Moment hierarchy for the spin-5/2 Heisenberg model on the rhombohedral lattice, J = (1, 0.5)

Spins 5/2 sit on the infinite rhombohedral lattice (triangular layers in ABC stacking). Its 3D cell has one site (A), and A(1,−1,0) is A shifted by (1,−1,0) cells. Each cell's six bonds form two symmetry classes:
class 1, J₁ = 1: A–A(1,−1,0), A–A(1,0,1), A–A(0,1,1) (in a layer, making sheets)
class 2, J₂ = 0.5: A–A(1,0,0), A–A(0,1,0), A–A(0,0,1) (between layers, making a connected net)
H = Σ J Sᵢ·Sⱼ counts each bond once, with ħ = 1. Bound the ground-state energy per site, e.

Bounds and proved ranges are rounded outwards (lower ends down, upper ends up). Gaps and percentages come from the printed numbers.

Let c₁, c₂ be the means of ⟨S·S⟩ over each class. Then e = 3c₁ + 1.5 c₂. Adding angular momenta shows 3c₁ ≥ −51/4 on a triangle (A, A(1,−1,0), A(0,−1,−1)) and 3c₁ + 3c₂ ≥ −35/2 on a tetrahedron (A, A(1,0,0), A(0,1,0), A(0,0,−1)). Multiplying by 0.5 and 0.5 and summing gives e ≥ −15.1250.

Any state bounds e from above. These repeat a unit along the given cell vectors, perhaps with commuting or disjoint gates on top, so that interval arithmetic can evaluate them on the infinite lattice.
optimized unit | repeated by | e ≤
seven unentangled spins | (1,2,1) (1,0,2) (1,−1,−1) | −9.9750
seven spins with 42 commuting gates exp(−iθSᶻSᶻ), one a bond, in local axes | (1,2,1) (1,0,2) (1,−1,−1) | −10.6152
two 6-site and one 2-site cluster | (2,−1,1) (1,−1,−2) (0,3,1) | −10.2985
two 6-site and one 4-site cluster joined by eight 2-site gates | (3,0,2) (1,−1,−2) (0,2,0) | −10.4433

The matrix ⟨P†Q⟩ over any list of operators is positive semidefinite in every state. A ground state averaged over symmetries keeps its energy, so entries can be equated under translations and 12 point operations, and many vanish or coincide by spin symmetries and time reversal. Optimizing over the remaining entries, or moments, is a semidefinite program, whose dual certificate is verified in interval arithmetic. The list is centred on A, with 1 included, and reach is the sum of an operator's sites' distances from the centre, in bonds. For example, with A, A(1,−1,0), A(1,0,0) as sites 0 to 2, the matrix's real part, summed over components, includes
P \ Q | S₀ | S₁ | S₂ | iS₀×S₁ | iS₀×S₂
S₀ | 35/4 | c₁ | c₂ | −c₁ | −c₂
S₁ | c₁ | 35/4 | c₂ | c₁ | 0
S₂ | c₂ | c₂ | 35/4 | 0 | c₂
iS₀×S₁ | −c₁ | c₁ | 0 | 1225/16 − c₁ − ⟨(S₀·S₁)²⟩ | (35/4)c₂ − Re⟨(S₀·S₁)(S₀·S₂)⟩
iS₀×S₂ | −c₂ | 0 | c₂ | (35/4)c₂ − Re⟨(S₀·S₁)(S₀·S₂)⟩ | 1225/16 − c₂ − ⟨(S₀·S₂)²⟩

rung | operators added (how many) | moments | e ≥ | relative gap to −10.6152 | uncertified c₁, c₂ | seconds
1 | Sᵢ to reach 1 (13) | 8 | −14.2188 | 34% | −4.01, −1.46 | <0.1
2 | Sᵢ to reach 3 (147) | 97 | −14.2188 | 34% | −4.01, −1.46 | 0.2
3 | Sᵢ·Sⱼ on bonds to reach 3 (120) | 290 | −14.2188 | 34% | −4.01, −1.46 | 0.4
4 | Sᵢ×Sⱼ on bonds to reach 2 (36) | 350 | −11.6882 | 10% | −3.25, −1.30 | 0.7
5 | rank-2 SᵢSⱼ on bonds to reach 2 (36) | 350 | −11.6878 | 10% | −3.25, −1.30 | 0.6
6 | products of spins two steps apart to reach 2 (252) | 1222 | −11.4336 | 7.7% | −3.18, −1.27 | 3
7 | Sᵢ·Sⱼ on bonds to reach 4 (216); Sᵢ×Sⱼ on bonds to reach 4 (216); rank-2 SᵢSⱼ on bonds to reach 4 (216) | 3296 | −11.3822 | 7.2% | −3.18, −1.22 | 33
Rank 2 is the symmetric traceless part of the tensor product, and pairs two steps apart get all three products. Here and below, a list inherits the bound of any list that it contains, where that is higher than its own solve gave.

Starting from rung 6's −11.4336, each group of operators is either dropped or extended by one shell, and the extensions' gains were used to choose rung 7:
operators | e ≥ if dropped | next reach (how many) | moments | e ≥ if extended
Sᵢ | −13.6983 | not run | – | –
Sᵢ·Sⱼ on bonds | −11.6046 | 4 (216) | 1708 | −11.4336
Sᵢ×Sⱼ on bonds | −11.6043 | 3 (120) | 1857 | −11.3865
rank-2 SᵢSⱼ on bonds | −11.4339 | 3 (120) | 1857 | −11.4336
products of spins two steps apart | −11.6878 | not run | – | –
Dropping Sᵢ costs most, 2.2647 or 277% of that rung's gap. Of the extensions that were run, that of Sᵢ×Sⱼ on bonds gains most, 0.0471 or 5.8% of that rung's gap. Adding Sᵢ×Sⱼ on bonds gained 2.5306 at first, but only 0.1707 of that is lost by dropping them now.

Rung 7 raises the −15.1250 worked out above to −11.3822, with a separate certificate that isn't printed. So −11.3822 ≤ e ≤ −10.6152, which is 0.6402 to 1.4072 below the unentangled state's −9.9750. Minimizing and maximizing a mean under rung 6 and e ≤ −10.6152 bounds it too.
symmetry-averaged mean | rung 7, uncertified | best trial state | proved range
c₁ | −3.184 | −2.999 | −3.485 to −2.353
c₂ | −1.219 | −1.078 | −2.371 to −0.108
S·S on A–A(1,1,1) (2 steps) | 2.183 | not run | 0.045 to 5.655 (valid, but the solve stopped short)
S·S on A–A(1,1,0) (2 steps) | 0.146 | not run | −1.951 to 2.114
S·S on A–A(2,1,1) (3 steps) | −0.650 | not run | −2.526 to 0.993
S·S on A–A(2,−2,1) (3 steps) | −2.232 | not run | −3.379 to 0.059 (valid, but the solve stopped short)

At other values of J₂, rung 6 and a state with commuting gates, its repeating unit and angles chosen afresh for each row, give these bounds, beside the rung's uncertified means:
J₂ | e ≥ | e ≤ | relative gap | c₁ | c₂ | S·S on A–A(1,1,1)
−0.1 | −10.4991 | −10.0121 | 4.9% | −3.47 | 0.27 | −0.53
0.1 | −10.4994 | −10.0121 | 4.9% | −3.47 | −0.27 | 0.52
0.3 | −10.8168 | −10.2014 | 6.0% | −3.37 | −0.79 | 1.57
0.7 | −12.3312 | −11.3759 | 8.4% | −2.91 | −1.72 | 2.54
0.9 | −13.4943 | −12.6814 | 6.4% | −2.56 | −2.15 | 2.91
1.3 | −16.5905 | −15.3751 | 7.9% | −1.60 | −3.03 | 2.57